Choosing moments to bound the energy of a C₁₂H₁₀ cation with one square and one pentagon in the Hubbard model

The neutral parent is C₁₂H₁₀, with the SMILES [CH2]C=CC1=CC(=C2C=CC=C2)[CH]1. Its 12 carbons, numbered in that order, have one π orbital each, and the 13 bonds are 1–2–…–11, 4–12, 6–12 and 7–11. The Hamiltonian is H = −t Σ hᵢⱼ + U Σ nᵢ↑nᵢ↓, where hᵢⱼ = Σσ (c†ᵢσ cⱼσ + h.c.) hops along a bond. Here t = 1 and U = 1, so energies are in units of t.

E₀ is the lowest energy of this finite lattice model with 11 π electrons. Which of 12 families of constraints raise a lower bound on it most?

Bounds are rounded outwards (lower ones down, upper ones up), and in the table of candidates, shares between 1.5% and 2% are rounded down. Unless stated otherwise, gaps and percentages come from the printed numbers.

The Hückel levels are −2.384, −1.965, −1.442, −0.855, −0.618, −0.264, 0, 0.480, 1.331, 1.618, 1.751 and 2.347, so 11 free electrons leave an open shell, with one in the orbital at −0.264, at a total of −14.79. With the interaction, the best determinant found gives E₀ ≤ −12.180, and a Lanczos vector of spin 1/2 over 731,808 determinants gives E₀ ≤ −12.360. Their difference, 0.180, serves as the correlation energy.

A ground state chosen with total Sᶻ = ½ makes the matrix ⟨A†B⟩ positive semidefinite for A, B in any list of operators, and has ⟨A†(Σnᵢ − 11)⟩ = ⟨A†(Sᶻ − ½)⟩ = 0, so the least ⟨H⟩ under these conditions is a lower bound. The first list has 1, cᵢσ, nᵢ, nᵢ↑nᵢ↓, cᵢ↑cᵢ↓, the spins Sᵢ and their adjoints. Averaging over the four permutations of the atoms that preserve H leaves 538 unknown moments, and the bound is −14.601. No state has the optimal moments found. They make atom 2 empty, single and double with probabilities p₀ = 0.000, p₁ = 1.000 and p₂ = 0.000, for which Cauchy–Schwarz limits √(⟨h₁₂⟩² + ⟨h₂₃⟩²) to √(8p₁)(√p₀ + √p₂) = 0.00, yet they have √(1.649² + 1.076²) = 1.97.

At atom 4 the equations of motion are
  [c₄↑, H] = −c₃↑ − c₅↑ − c₁₂↑ + n₄↓c₄↑,
  [n₄↓c₄↑, H] = n₄↓c₄↑ − (n₄↓c₃↑ − S⁻₄c₃↓ + c†₃↓c₄↑c₄↓) − (n₄↓c₅↑ − S⁻₄c₅↓ + c†₅↓c₄↑c₄↓) − (n₄↓c₁₂↑ − S⁻₄c₁₂↓ + c†₁₂↓c₄↑c₄↓).
They suggest some of these 12 candidates, each taken together with adjoints, spin-rotated images and i ↔ j:
- Hubbard operators: nᵢ↓cᵢ↑ on the 12 atoms
- bond hops: c†ᵢσ cⱼσ′ on the 13 bonds
- bond pairs: cᵢσ cⱼσ′ on the 13 bonds
- spin-dressed electrons: Sᶻᵢcⱼ↑ + S⁻ᵢcⱼ↓ on the 13 bonds
- charge-dressed electrons: nᵢcⱼ↑ on the 13 bonds
- pair-dressed holes: c†ⱼ↓cᵢ↑cᵢ↓ on the 13 bonds
- spin twists: Sᵢ×Sⱼ on the 13 bonds
- assisted hops: Σσ (nᵢ,−σ − ½)c†ᵢσ cⱼσ on the 13 bonds
- distant spin dressings: Sᶻᵢcₖ↑ + S⁻ᵢcₖ↓ on the 15 pairs i, k two bonds apart
- distant charge dressings: nᵢcₖ↑ on the 15 pairs i, k two bonds apart
- two-site density matrices: ρ ⪰ 0 on the 13 bonds
- three-site density matrices: ρ ⪰ 0 on the 17 connected triples

Each round tries every candidate left. The table gives the share of the remaining gap that it closes, and the best is kept. A row ends when its family is kept, and too large means over 3500 moments. Nothing tried in round 4 reaches 2%, so we stop there. Figures for sets whose bounds aren't printed use unrounded values.

candidate | round 1 | round 2 | round 3 | round 4
Hubbard operators | 84%
bond hops | 62% | 1.8% | 4% | too large
bond pairs | 35% | 0% | 0% | too large
spin-dressed electrons | 0% | 61%
charge-dressed electrons | 41% | 18% | 18% | too large
pair-dressed holes | 43% | 8% | 10% | too large
spin twists | 0% | 0% | 0.2% | 0%
assisted hops | 36% | 0.1% | 0.3% | too large
distant spin dressings | 0% | 53% | 57%
distant charge dressings | 3% | 19% | 10% | too large
two-site density matrices | 33% | 1.5% | 1% | 1%
three-site density matrices | 63% | 36% | 26% | too large

round | added | moments | largest block | seconds for the kept set | E₀ ≥ | gap/correlation energy
1 | Hubbard operators | 772 | 26 | 0.5 | −12.716 | 198%
2 | spin-dressed electrons | 1619 | 35 | 2.5 | −12.499 | 77%
3 | distant spin dressings | 3182 | 53 | 14 | −12.420 | 33%

The spin-dressed electrons work together with the Hubbard operators: they raise the bound by under 0.001 in round 1, but by 0.217 in round 2. Once the Hubbard operators are in, the gain from three-site density matrices falls from 1.402 to 0.128. Leaving one family out of the final set multiplies its gap by 38 (Hubbard operators), 2.8 (spin-dressed electrons) and 2.3 (distant spin dressings).

Here are some uncertified moments of the optima found, beside the symmetry-averaged trial state's. Spin correlations are left out where the energy needn't fix them yet.

moment | round 1 | round 2 | round 3 | trial state
⟨n₁⟩ | 0.857 | 0.859 | 0.871 | 0.894
⟨n₂⟩ | 0.932 | 0.942 | 0.952 | 0.961
⟨n₃⟩ | 0.878 | 0.863 | 0.882 | 0.906
⟨n₄⟩ | 0.881 | 0.888 | 0.898 | 0.897
⟨n₅⟩ | 0.854 | 0.694 | 0.621 | 0.524
⟨n₆⟩ | 0.857 | 0.865 | 0.872 | 0.869
⟨n₇⟩ | 0.984 | 0.993 | 1.002 | 1.034
⟨n₁↑n₁↓⟩ | 0.083 | 0.105 | 0.115 | 0.134
⟨n₂↑n₂↓⟩ | 0.176 | 0.182 | 0.187 | 0.195
⟨n₃↑n₃↓⟩ | 0.107 | 0.125 | 0.141 | 0.160
⟨n₄↑n₄↓⟩ | 0.145 | 0.159 | 0.169 | 0.176
⟨n₅↑n₅↓⟩ | 0.053 | 0.059 | 0.059 | 0.047
⟨n₆↑n₆↓⟩ | 0.135 | 0.147 | 0.158 | 0.164
⟨n₇↑n₇↓⟩ | 0.168 | 0.198 | 0.208 | 0.238
⟨h₁₂⟩ | 1.527 | 1.523 | 1.528 | 1.545
⟨h₂₃⟩ | 1.134 | 1.144 | 1.133 | 1.122
⟨h₃₄⟩ | 1.155 | 1.149 | 1.174 | 1.176
⟨h₄₅⟩ | 0.921 | 0.932 | 0.925 | 0.924
⟨h₅₆⟩ | 0.933 | 0.917 | 0.920 | 0.927
⟨h₆₇⟩ | 1.075 | 1.124 | 1.130 | 1.120
⟨h₇₈⟩ | 0.971 | 0.948 | 0.949 | 0.968
⟨S₁·S₂⟩ | – | −0.286 | −0.286 | −0.291
⟨S₂·S₃⟩ | – | −0.163 | −0.154 | −0.147
⟨S₃·S₄⟩ | – | −0.147 | −0.153 | −0.155
⟨S₄·S₅⟩ | – | −0.106 | −0.098 | −0.089
⟨S₅·S₆⟩ | – | −0.100 | −0.095 | −0.090
⟨S₆·S₇⟩ | – | −0.152 | −0.149 | −0.139

With the multipliers checked in interval arithmetic, the families kept give −12.420 ≤ E₀ ≤ −12.360. For other values of U, here is the bracket with the first list and Hubbard operators, and the share of it that one more family closes. Families that would need 1800 moments or more in the original model are left out.

U | 2 | 4 | 8 | 16
E₀ ≤ | −10.455 | −7.948 | −5.578 | −4.007
E₀ ≥ | −11.428 | −9.642 | −7.694 | −6.142
bond hops | 2% | 2% | 1% | 0.3%
bond pairs | 0% | 0% | 0% | 0.1%
spin-dressed electrons | 53% | 48% | 46% | 46%
charge-dressed electrons | 10% | 8% | 11% | 25%
pair-dressed holes | 4% | 2% | 2% | 1%
spin twists | 0% | 0% | 0% | 0%
assisted hops | 0.4% | 1% | 9% | 36%
distant spin dressings | 40% | 33% | 28% | 25%
distant charge dressings | 12% | 8% | 7% | 9%
two-site density matrices | 2% | 4% | 18% | 43%